Certified bond orders and spin correlations of [10]annulene in the Hubbard model

The molecule is C₁₀H₁₀, with the SMILES C1=CC=CC=CC=CC=C1. Its 10 carbons, numbered in that order, have one π orbital each, and the 10 bonds are 1–2–…–10 and 1–10. The Hamiltonian is H = −t Σ hᵢⱼ + U Σ nᵢ↑nᵢ↓, where hᵢⱼ = Σσ (c†ᵢσ cⱼσ + h.c.) hops along a bond. Here t = 1 and U = 1, so energies are in units of t.

Consider the lowest state of this finite lattice model with 10 π electrons and total spin S = Sᶻ = 0, or the equal mixture if there are several. We bound its expectation values of four local operators X, such as h₁₂, n₁↑n₁↓ and S₁·S₂. A bond's order is ⟨hᵢⱼ⟩/2.

Bounds are rounded outwards (lower ones down, upper ones up). Ratios and percentages come from the printed numbers.

The Hückel levels are ±2, ±1.618 (twice) and ±0.618 (twice), so 10 free electrons close a shell below a gap of 1.236. A Lanczos vector of spin 0 over 63,504 determinants shows that the lowest singlet has ⟨H⟩ ≤ −10.6143, against −10.4442 for the best determinant found, a correlation energy of 0.1701. So that singlet's ⟨X⟩ lies between the least and greatest values over all moments that obey its ceiling on ⟨H⟩, make ⟨A†B⟩ a positive semidefinite matrix, and have ⟨A†Z⟩ = 0 for Z = Σnᵢ − 10 and the total Sᶻ and S⁺. They are also invariant under spin rotations, particle–hole conjugation and the 20 permutations of the atoms that preserve H. A and B run over 1, cᵢσ, nᵢ, nᵢ↑nᵢ↓, cᵢ↑cᵢ↓ and the spins Sᵢ and the families below, together with adjoints, spin-rotated images and i ↔ j.

level | added | moments | ⟨H⟩ ≥ | room under the ceiling | room/correlation energy | seconds for all X
1 | nᵢ↓cᵢ↑ on the 10 atoms | 29 | −10.7468 | 0.1325 | 78% | 0.3
2 | Sᶻᵢcⱼ↑ + S⁻ᵢcⱼ↓ on the 10 bonds; Sᶻᵢcₖ↑ + S⁻ᵢcₖ↓ on the 10 pairs i, k two bonds apart | 68 | −10.6615 | 0.0472 | 28% | 0.6
3 | nᵢcⱼ↑ on the 10 bonds; c†ᵢσ cⱼσ′ and cᵢσ cⱼσ′ on the 10 bonds; c†ⱼ↓cᵢ↑cᵢ↓ on the 10 bonds; the spin-½ parts of c†cc, one factor per atom, on the 10 connected triples | 293 | −10.6244 | 0.0101 | 5.9% | 4.4
4 | stationarity conditions, ⟨[H, A†B]⟩ = 0, true of any eigenstate, for A and B of the form cᵢ↑ or nᵢ↓cᵢ↑ | 293 | −10.6242 | 0.0099 | 5.8% | 4.7

Each end of each interval on ⟨X⟩ has its own verified certificate.

X | free electrons | level 1 | level 2 | level 3 | level 4 | symmetry-averaged trial state
h₁₂ | 1.294 | [1.216, 1.292] | [1.248, 1.289] | [1.2660, 1.2837] | [1.2719, 1.2796] | 1.2772
n₁↑n₁↓ | 0.250 | [0.154, 0.230] | [0.187, 0.227] | [0.2046, 0.2222] | [0.2105, 0.2181] | 0.2157
S₁·S₂ | −0.157 | [−0.52, 0.42] | [−0.228, −0.171] | [−0.2041, −0.1819] | [−0.2002, −0.1850] | −0.1897
S₁·S₃ | 0.000 | [−0.42, 0.52] | [−0.016, 0.053] | [0.0071, 0.0289] | [0.0075, 0.0280] | 0.0142

Level 1 proves that the interaction lowers ⟨n₁↑n₁↓⟩. Level 2 proves that the interaction lowers ⟨S₁·S₂⟩. Level 3 proves that the spins on atoms 1 and 3 are ferromagnetically correlated. Stationarity narrows the intervals by 6% for S₁·S₃ up to 57% for n₁↑n₁↓.

A worse trial state raises the ceiling. At level 3 the interval for h₁₂ then grows like this:

ceiling raised by | room | interval | width/√room
0 | 0.0101 | [1.2660, 1.2837] | 0.18
0.01 | 0.0201 | [1.2613, 1.2863] | 0.18
0.03 | 0.0401 | [1.2541, 1.2893] | 0.18
0.2 | 0.2101 | [1.2137, 1.2945] | 0.18

From the first row to the third, the width goes as the room to the power 0.50, near the ½ expected if the least energy at fixed ⟨X⟩ is quadratic in ⟨X⟩.